Casimir inequalities for the spin-(3/2, ½) Heisenberg dimerized J₁–J₂ chain

Each cell n ∈ ℤ has spins aₙ and bₙ of lengths 3/2 and ½ (ħ = 1), and

H = Σₙ [2 aₙ·bₙ + bₙ·aₙ₊₁ + 4 (aₙ·aₙ₊₁ + bₙ·bₙ₊₁)].

Bound the ground-state energy per cell, e, in exact rationals by adding angular momenta.

Bounds and percentage ranges are rounded outwards (lower ends down, upper ends up), but a fraction's decimal after ≈ is rounded to the nearest. The gap and percentages come from the printed bounds.

Averaged over n, let x = ⟨aₙ·bₙ⟩, y = ⟨bₙ·aₙ₊₁⟩, z = ⟨aₙ·aₙ₊₁⟩ and u = ⟨bₙ·bₙ₊₁⟩, so that e = 2x + y + 4z + 4u. A block here is two groups of spins, with one coupling inside each and one between them. The pairs in a group of total length A add up to [A(A + 1) − Σs(s + 1)]/2, and groups of lengths A ≥ B have a scalar product in [−B(A + 1), AB]. A block's lowest level is a linear inequality on the means, and a linear program combines these.

Single bonds give x ≥ −5/4, y ≥ −5/4, z ≥ −15/4 and u ≥ −3/4, so e ≥ −5/2 − 5/4 − 15 − 3 = −87/4 = −21.75.

Blocks of three spins:
- With b₁ + b₂ of length 0 or 1, 2 a₂·(b₁ + b₂) + 5 b₁·b₂ is at least 0 − 15/4 = −15/4 or −5 + 5/4 = −15/4, so 2x + 2y + 5u ≥ −15/4 (the last optimum had −35/4).
- With b₁ + a₂ of length 1 or 2, 4 b₂·(b₁ + a₂) + b₁·a₂ is at least −4 − 5/4 = −21/4 or −6 + 3/4 = −21/4, so 4x + y + 4u ≥ −21/4 (was −37/4).
- a₂·(a₁ + a₃) ≥ −3/2×(3 + 1), so z ≥ −3 (was −15/4).
- b₂·(b₁ + b₃) ≥ −½×(1 + 1), so u ≥ −1/2 (was −3/4).
Then e = (1/3)(2x + 2y + 5u) + (1/3)(4x + y + 4u) + 4z + u ≥ −5/4 − 7/4 − 12 − 1/2 = −31/2 = −15.5. An optimal point is x = −7/8, y = 1/4, z = −3, u = −1/2.

Blocks of four spins:
- a₂·(a₁ + b₂ + a₃) ≥ −3/2×(7/2 + 1), so x + 2z ≥ −27/4 (was −55/8).
Then e = (1/2)(2x + 2y + 5u) + (x + 2z) + 2z + (3/2)u ≥ −15/8 − 27/4 − 6 − 3/4 = −123/8 = −15.375. An optimal point is x = −3/4, y = 1/8, z = −3, u = −1/2. Such blocks of five or six gain nothing in x, y, z and u alone.

Bring in the uncoupled p = ⟨aₙ·bₙ₊₁⟩ and q = ⟨aₙ·aₙ₊₂⟩, which must cancel in the end:
- With a₁ + b₂ + a₃ of length ½, 3/2, 5/2 or 7/2, 7 a₂·(a₁ + b₂ + a₃) + 3 (a₁·b₂ + a₁·a₃ + b₂·a₃) is at least −35/4 − 45/4 = −20, −105/4 − 27/4 = −33, −147/4 + 3/4 = −36 or −189/4 + 45/4 = −36, so 7x + 3y + 14z + 3p + 3q ≥ −36.
- With b₂ + a₃ of length 1 or 2, −4 a₁·(b₂ + a₃) + 3 b₂·a₃ is at least −6 − 15/4 = −39/4 or −12 + 9/4 = −39/4, so 3y − 4p − 4q ≥ −39/4.
Then e = (4/21)(7x + 3y + 14z + 3p + 3q) + (2/3)(x + 2z) + (1/7)(3y − 4p − 4q) + 4u ≥ −48/7 − 9/2 − 39/28 − 2 = −59/4 = −14.75. An optimal point is x = −3/4, y = 3/4, z = −3, u = −1/2, p = 3/4, q = 9/4.

All two-group blocks of up to six among seven consecutive spins (ordered a₁, b₁, a₂, …), with 12 unknowns, stay at −59/4. The uncoupled p and q were picked with hindsight, by trying subsets of the means in this program's certificate.

From above, take products of blocks in which two groups at full length are coupled to their least total spin. The projection theorem gives the moments, and a bond between blocks has their product. Periods of 1, 2, 3 and 4 cells were searched.
- Single spins, repeated every two cells: point a₁, b₂ up and b₁, a₂ down. Then x = −3/4, y = 3/4, z = −9/4 and u = −1/4, so e ≤ −43/4 = −10.75.
- Pairs: nothing lower was found.
- Up to four spins, repeated every four cells: couple b₁ + b₃ (spin 1) with b₂ to total spin ½, pointing down, so that, for example, ⟨b₁·b₂⟩ = −1/2, ⟨bᶻ₁⟩ = −1/3 and ⟨bᶻ₂⟩ = 1/6; couple a₃ + b₄ + a₅ (spin 7/2) with a₄ to total spin 2, pointing up, so that, for example, ⟨a₄·b₄⟩ = −27/28, ⟨a₃·a₄⟩ = −81/28, ⟨bᶻ₄⟩ = 3/7, ⟨aᶻ₃⟩ = 9/7 and ⟨aᶻ₄⟩ = −1; point a₂ down. Then x = (−2×3/7 − 1/4 − 27/28)/4 = −29/56, y = (1/2 + 3/14 + 1/3 + 3/4)/4 = 151/336, z = (−2×27/14 − 2×81/28)/4 = −135/56 and u = (−2×1/2 − 2×1/7)/4 = −9/28, so e ≤ −3869/336 ≈ −11.5149.

Numerically, weighted clusters of 9 spins certify e ≥ −14.216 (0.6 s for the best cluster tried), and a matrix-product state of bond dimension 32 certifies e ≤ −13.596 (1 s). The gap between the rational bounds −59/4 and −3869/336 is 3.24, about 24% of |e| ≈ 13.596. By the numerical bounds, the rational lower bound's own error is 16 to 36% of that gap.

The matrix-product state has x = −0.695, y = 0.550, z = −2.782, u = −0.407, p = 0.589 and q = 1.864 (uncertified). Its excess over −59/4, which includes its own error, is the sum of each inequality's slack times its multiplier:

inequality | slack | multiplier | product
7x + 3y + 14z + 3p + 3q ≥ −36 | 1.196 | 4/21 | 0.228
x + 2z ≥ −27/4 | 0.491 | 2/3 | 0.327
3y − 4p − 4q ≥ −39/4 | 1.588 | 1/7 | 0.227
u ≥ −1/2 | 0.093 | 4 | 0.372

These products, from the rounded means, add up to 1.154.